Be₂⁷⁺ at a bond length of 1.5, lowest δg state: finding a lower bound with a short, complete proof

An electron moves around two fixed nuclei on the z axis: A, of charge 4, at z = −0.75, and B, of charge 4, at z = 0.75. Its distances are a from A and b from B. E is the lowest level with angular momentum 2 about the z axis. In atomic units, without the constant Coulomb energy between A and B,
  H = −∇²/2 + V, with V = −4/a − 4/b.
A large variational calculation gives a computed E, which guides the searches but is not used in the proofs. The task is to prove a lower bound without a basis set, and to find an upper bound.

The configurations are |a − b| ≤ 1.5 ≤ a + b. Let c = (a² + b² − 2.25)/(2ab), the cosine of the angle between the directions to A and B. The lowest state is unique and has no nodes beyond those that its symmetry forces, so it is χ times a function of a and b that is symmetric in a and b, where χ = (x + iy)². As ∇²χ = 0, ∇²(χf) = χΔf, where Δf = ∇²f + 2∇χ·∇f/χ. Then
  |∇a|² = 1, |∇b|² = 1, ∇a·∇b = c, Δa = 6/a, Δb = 6/b.

The local energy of φ = χ exp(−S) is
  W = Hφ/φ = V + ΔS/2 − |∇S|²/2.
For any state ψ of this form, integration by parts gives ⟨ψ|H − W|ψ⟩ = ∫|∇ψ − ψ∇φ/φ|²/2 ≥ 0, so E ≥ inf W (Barta's inequality). Here S must be finite inside the region. It may have cusps, but no kink across a surface, which would add a delta function to W. To be checked by hand, the proof must be short, so allow at most 30 terms in the numerator of W minus a constant, as one fraction in a and b. Limits are for ε → 0⁺. Proved bounds are rounded outwards, the window comes from the printed bounds, and its percentage is rounded up.

A beam search adds simple terms to S one at a time, within that limit, with constants sized from the variational calculation. At each step it keeps up to three forms of S, judged by their gap to the computed E and the length of the numerator, and in all it tries about 17. The steps below retrace the winning form, and show in hindsight that all but the last fall short of the final bound. Each new term is compared with others that are picked afterwards, from those that do clearly worse, or from the best few of those that are too long for the search.

Start with S = α(a + b), for which
  W = (3α − 4)/a + (3α − 4)/b − α² − α²c.
A search over simple configurations finds one that bounds inf W from above.
  At a = 2.5, b = 1 (on the axis, on the side of B), W is W₁ = −2α² + 21α/5 − 28/5.
So inf W ≤ W₁ = −679/200 − (20α − 21)²/200. Whatever the coefficients, that is at most −3.39.

Some candidates for a term βf, with all the coefficients optimized (computed):
  f | terms in the numerator | best β | inf W
  ab/(a + b) | 20 | 1.6 | −2.96
  ab/(2 + a + b) | 28 | 1.7 | −2.98
  ln(3 + a) + ln(3 + b) | 22 | 10 | −3.26
  (a − b)² | 11 | −0.11 | −2.86
  (a − b)²/(0.5 + (a − b)²) | 66 | −0.35 | −3.38
The winning form has f = (a − b)², for which Δf = 28 − 12a/b − 12b/a − 4c, so that S = α(a + b) + β(a − b)² and
  W = (3α − 4)/a + 6β(a − b)/a + (3α − 4)/b − 6β(a − b)/b + 2β − 2βc − (α + 2β(a − b))²/2 − (α − 2β(a − b))²/2 − c(α + 2β(a − b))(α − 2β(a − b)).
A search over simple configurations finds a few that bound inf W from above.
  At a = 1.5 + ε, b = ε (at B), εW tends to C₁ = 3α − 9β − 4, which must not be negative.
  At a = 2, b = 1.5 (on the side of B), W is W₁ = −5α²/3 − β²/3 + 7α/2 + β/6 − 14/3.
So inf W ≤ W₁ + C₁/37 = −5α²/3 − β²/3 + 265α/74 − 17β/222 − 530/111 = −93533/32856 − 5(148α − 159)²/65712 − (148β + 17)²/65712. Whatever the coefficients, that is at most −2.846.

Some candidates for a term γf, with all the coefficients optimized (computed):
  f | terms in the numerator | best γ | inf W
  b/(3 + a) + a/(3 + b) | 71 | −0.58 | −2.830
  ln(a + b) | 22 | −0.19 | −2.830
  a/(3 + a) + b/(3 + b) | 71 | −0.57 | −2.829
The winning form has f = ln(a + b), for which Δf = 6/(a(a + b)) + 6/(b(a + b)) − 2(1 + c)/(a + b)², so that S = α(a + b) + β(a − b)² + γ ln(a + b).
The optimum has α ≈ 1.16, β ≈ −0.106 and γ ≈ −0.188. To leave room to round the coefficients, aim for E ≥ −2.831. No short proof of that is found, nor of E ≥ −2.833, so settle for E ≥ −2.837.

Round the coefficients to fractions one at a time, optimizing the rest again. Repeat with larger denominators, and keep the shortest proof found. With S = 29(a + b)/25 − 11(a − b)²/100 − 9 ln(a + b)/50,
  ∂S/∂a = 29/25 − 11(a − b)/50 − 9/(50(a + b)) = (−9 + 58a + 58b − 11a² + 11b²)/(50(a + b))
  ∂S/∂b = 29/25 + 11(a − b)/50 − 9/(50(a + b)) = (−9 + 58a + 58b + 11a² − 11b²)/(50(a + b))
  ΔS = 174/(25a) − 33(a − b)/(25a) + 174/(25b) + 33(a − b)/(25b) + 11(c − 1)/25 − 27/(25a(a + b)) − 27/(25b(a + b)) + 9(1 + c)/(25(a + b)²)
Multiply W + 2.837 by D = 20000ab(a + b)², which is positive, one part at a time:
  D(V + 2.837) = −80000a³ − 240000a²b − 240000ab² − 80000b³ + 56740a³b + 113480a²b² + 56740ab³
  DΔS/2 = −4050 − 13950a² − 27900ab − 13950b² + 69600a³ + 208800a²b + 208800ab² + 69600b³ + 15400a⁴ − 30800a²b² + 15400b⁴
  D|∇S|²/2 = 4ab(−9 + 58a + 58b − 11a² + 11b²)² + (−9 + 4a² + 4b²)(−9 + 58a + 58b + 11a² − 11b²)(−9 + 58a + 58b − 11a² + 11b²) + 4ab(−9 + 58a + 58b + 11a² − 11b²)²
    = −729 + 9396a + 9396b − 29952a² − 59904ab − 29952b² − 4176a³ − 12528a²b − 12528ab² − 4176b³ + 14545a⁴ + 53824a³b + 78558a²b² + 53824ab³ + 14545b⁴ − 484a⁶ + 968a⁵b + 484a⁴b² − 1936a³b³ + 484a²b⁴ + 968ab⁵ − 484b⁶
  N = D(W + 2.837) = −3321 − 9396a − 9396b + 16002a² + 32004ab + 16002b² − 6224a³ − 18672a²b − 18672ab² − 6224b³ + 855a⁴ + 2916a³b + 4122a²b² + 2916ab³ + 855b⁴ + 484a⁶ − 968a⁵b − 484a⁴b² + 1936a³b³ − 484a²b⁴ − 968ab⁵ + 484b⁶
Using the symmetry, put a = 3/4 + 3v/4 + w and b = 3/4 − 3v/4 + w, with 0 ≤ v ≤ 1 and w ≥ 0. Then
  N = 1274.0625 + 12879w + 637.875v² − 8658w² + 1701v²w − 14800w³ + 5513.0625v⁴ + 1134v²w² + 11664w⁴ + 14701.5v⁴w + 9801v⁴w²
Rounding each coefficient down gives N ≥ Q, where
  Q = 1270 + 12800w + 637v² − 8660w² + 1700v²w − 14800w³ + 5510v⁴ + 1130v²w² + 11600w⁴ + 14700v⁴w + 9800v⁴w²
    = 510w(5 − 4w)² + 11480w²(1 − w)² + 1270 + 50w + 637v² + 260w² + 1700v²w + 5510v⁴ + 1130v²w² + 120w⁴ + 14700v⁴w + 9800v⁴w²
In the final forms, every term is a product of squares and of factors that are nonnegative in the allowed ranges, so W ≥ −2.837 everywhere, and E ≥ −2.837.

For an upper bound, try ψ = χP exp(−S), with S = α(a + b) and P a polynomial. With the parameters optimized (computed), a constant polynomial gives −2.8177.
For one more term in it, eight candidates are tried. The best, and a few of those that do clearly worse, would give:
  a + b: −2.8182
  (a − b)²: −2.8216
  a³ + b³: −2.8178
  a² + b²: −2.8208
Keep (a − b)².

Take S = 10(a + b)/9 and P = 8 + (a − b)². By the variational principle E ≤ ⟨WP² + |∇P|²/2⟩/⟨P²⟩, where ⟨X⟩ is the mean of X with weight |χ|² exp(−2S). Here
  W = V + ΔS/2 − |∇S|²/2 = −2/(3a) − 2/(3b) − 100(1 + c)/81
  P² = 64 + 16a² − 32ab + 16b² + a⁴ − 4a³b + 6a²b² − 4ab³ + b⁴
  |∇P|²/2 = 4a² − 8ab + 4b² − 4a²c + 8abc − 4b²c
Put a = 0.75(λ + μ) and b = 0.75(λ − μ). The volume element times |χ|² is proportional to (1 − μ²)²(λ² − 1)²(λ² − μ²), with μ from −1 to 1 and λ from 1 to ∞. Every integrand is then a polynomial times exp(−kλ), and the integrals Aₙ of λⁿ exp(−kλ) obey Aₙ = A₀ + nAₙ₋₁/k.
With the exact means, ⟨P²⟩ ≈ 69.1564 and ⟨WP² + |∇P|²/2⟩ ≈ −195.126, which proves E ≤ −2.8215.

Together, −2.837 ≤ E ≤ −2.8215, a window of 0.0155. The continuum for this symmetry starts at 0, so the state is bound, and the window is at most 0.55% of its binding energy.